Bounds on the magnetization curve of the spin-1 Heisenberg antiferromagnet on the centred pyrochlore lattice, J = (1, 1/4)

Spins 1 sit on the infinite centred pyrochlore lattice (an extra site inside every tetrahedron). Its 3D cell has six sites (A1 to A4, B1, B2), and A2(0,1,0) is A2 shifted by (0,1,0) cells. Each cell's 20 bonds form two symmetry classes:
class 1, J₁ = 1: A1–A2, A1–A2(0,1,0), A1–A3, A1–A3(1,0,0), A1–A4, A1–A4(0,0,−1), A2–A3, A2–A3(1,−1,0), A2–A4, A2–A4(0,−1,−1), A3–A4, A3–A4(−1,0,−1) (making a connected net)
class 2, J₂ = 1/4: A1–B1, A1–B2, A2–B1(0,−1,0), A2–B2, A3–B1(−1,0,0), A3–B2, A4–B1(0,0,1), A4–B2 (spokes, making a connected net)
H = Σ J Sᵢ·Sⱼ − h Σ Sᶻᵢ counts each bond once, with ħ = 1. Bound the ground-state energy per site e at every h ≥ 0, and the field h* at which all spins become polarized.

Decimal bounds and ranges are rounded outwards (lower ends down, upper ends up), the cone's coefficient of sin²θ up and its highest h down. Gaps come from the rounded bounds.

Let c₁, c₂ be the mean of ⟨S·S⟩ over each class, and m that of ⟨Sᶻ⟩, which by site letter is m = (2/3)m(A) + (1/3)m(B). Then e = 2c₁ + (1/3)c₂ − hm. A piece with total spin T has Tᶻ ≤ T, so any rising line under its levels, plotted against T, is an operator inequality in Tᶻ. Averaged over the piece's symmetry copies, it holds for these means in any state. S₁, S₂, … are a piece's spins as listed, and a sum of spins shares its letter with its quantum number.

The bond A1–A2 has levels −2, −1, 1 at T = 0, 1, 2, so c₁ ≥ max[−2, 2m(A) − 2, 4m(A) − 3].
The bond A1–B1 likewise gives c₂ ≥ max[−2, m(A) + m(B) − 2, 2m(A) + 2m(B) − 3].
(a) On the tetrahedron {A1, A2, A3, A4}, T = S₁+S₂+S₃+S₄ gives S₁·S₂ + S₁·S₃ + S₁·S₄ + S₂·S₃ + S₂·S₄ + S₃·S₄ = (1/2)T(T+1) − 4. Its lowest level for each T is −4, −3, −1, 2, 6 at T = 0, 1, 2, 3, 4, and Tᶻ averages to 4m(A). So
  6c₁ ≥ max[−4, 4m(A) − 4, 8m(A) − 5, 12m(A) − 7, 16m(A) − 10].
(b) On the 5-site simplex {A1, A2, A3, A4, B2}, T = S₁+…+S₅ gives (the sum of all pairs' products among S₁, S₂, S₃, S₄, S₅) = (1/2)T(T+1) − 5. Its lowest level for each T is −5, −4, −2, 1, 5, 10 at T = 0, 1, 2, 3, 4, 5, and Tᶻ averages to 4m(A) + m(B). So
  6c₁ + 4c₂ ≥ max[−5, 4m(A) + m(B) − 5, 8m(A) + 2m(B) − 6, 12m(A) + 3m(B) − 8, 16m(A) + 4m(B) − 11, 20m(A) + 5m(B) − 15].

Minimizing e under these, with c₁ ≤ 1, c₂ ≤ 1, |m(A)| ≤ 1 and |m(B)| ≤ 1, gives a broken line:
h | optimal c₁, c₂ | optimal m(A), m(B) | e ≥
0 to 1/2 | −2/3, −1/4 | −1/4, 1 | −17/12 − (1/6)h
1/2 to 5/2 | −2/3, 0 | 0, 1 | −4/3 − (1/3)h
5/2 to 9/2 | −1/2, 1/4 | 1/4, 1 | −11/12 − (1/2)h
9/2 to 13/2 | −1/6, 1/2 | 1/2, 1 | −1/6 − (2/3)h
13/2 to 17/2 | 1/3, 3/4 | 3/4, 1 | 11/12 − (5/6)h
above 17/2 | 1, 1 | 1, 1 | 7/3 − h
As e is concave in h, and its slope is at least −1, only the corners need proof, each by a positive combination of the inequalities. For example:
  h = 0: e = (3/2)c₁ + (1/6)(3c₁ + 2c₂) ≥ −1 − 5/12 = −17/12
  h = 9/2: e = (5/4)(−m(B)) + (1/2)(3c₁ − 4m(A)) + (1/12)(6c₁ + 4c₂ − 12m(A) − 3m(B)) ≥ −5/4 − 5/4 − 2/3 = −19/6
  h = 17/2: e = (29/12)(−m(B)) + (1/2)(3c₁ − 8m(A)) + (1/12)(6c₁ + 4c₂ − 20m(A) − 5m(B)) ≥ −29/12 − 5/2 − 5/4 = −37/6

Trial states give upper bounds. In the cone state the spins have azimuth 0° at A1, 150° at A2, 0° at A3, 210° at A4, 180° at B1, 180° at B2 in every cell, and one polar angle θ. So e ≤ −0.677 sin²θ + (7/3) cos²θ − h cos θ, which is least at cos θ ≈ 0.1661 h, up to 1.
State 1 has A1 and A2 down and the rest up: c₁ = −1/3, c₂ = 0 and m = 1/3, so e ≤ −2/3 − (1/3)h.
State 2 has A1 down and the rest up: c₁ = 0, c₂ = 1/2 and m = 2/3, so e ≤ 1/6 − (2/3)h.
State 3 has all spins up: c₁ = 1, c₂ = 1 and m = 1, so e ≤ 7/3 − h.

The pieces are added one at a time below. Gaps are relative to 0.677, the size of the trial energy at h = 0. The last column is what the inequalities allow once e is at most the trial energy, before that is rounded.
h | e ≥ from bonds | with (a) | with (b) | e ≤ | gap | m over its saturated value
0 | −4.667 | −2.000 | −1.417 | −0.677 (cone) | 109% | ≤ 0.56
2 | −5.000 | −2.334 | −2.000 | −1.333 (state 1) | 99% | ≤ 0.71
4 | −5.667 | −3.167 | −2.917 | −2.500 (state 2) | 62% | 0.28 to 0.80
6 | −6.334 | −4.334 | −4.167 | −3.833 (state 2) | 49% | 0.47 to 0.94
8 | −7.334 | −5.834 | −5.750 | −5.666 (state 3) | 12% | 0.77 to 1.00

Above h = 17/2 the lower bound equals the polarized state's energy, so h* ≤ 17/2 = 8.5. The cone is lower than that state up to h = 6.020. Small tilts εu, with u = 1, 0, 0, −1, 0, 0 on A1, A2, A3, A4, B1, B2, do better. As Σ(uᵢ − uⱼ)² is 16 and 4 by class, they change a cell's energy by ε²/2 times hΣSᵢuᵢ² − ΣJSᵢSⱼ(uᵢ − uⱼ)² = 2h − 17, which is negative for h < 17/2. So h* = 17/2 exactly.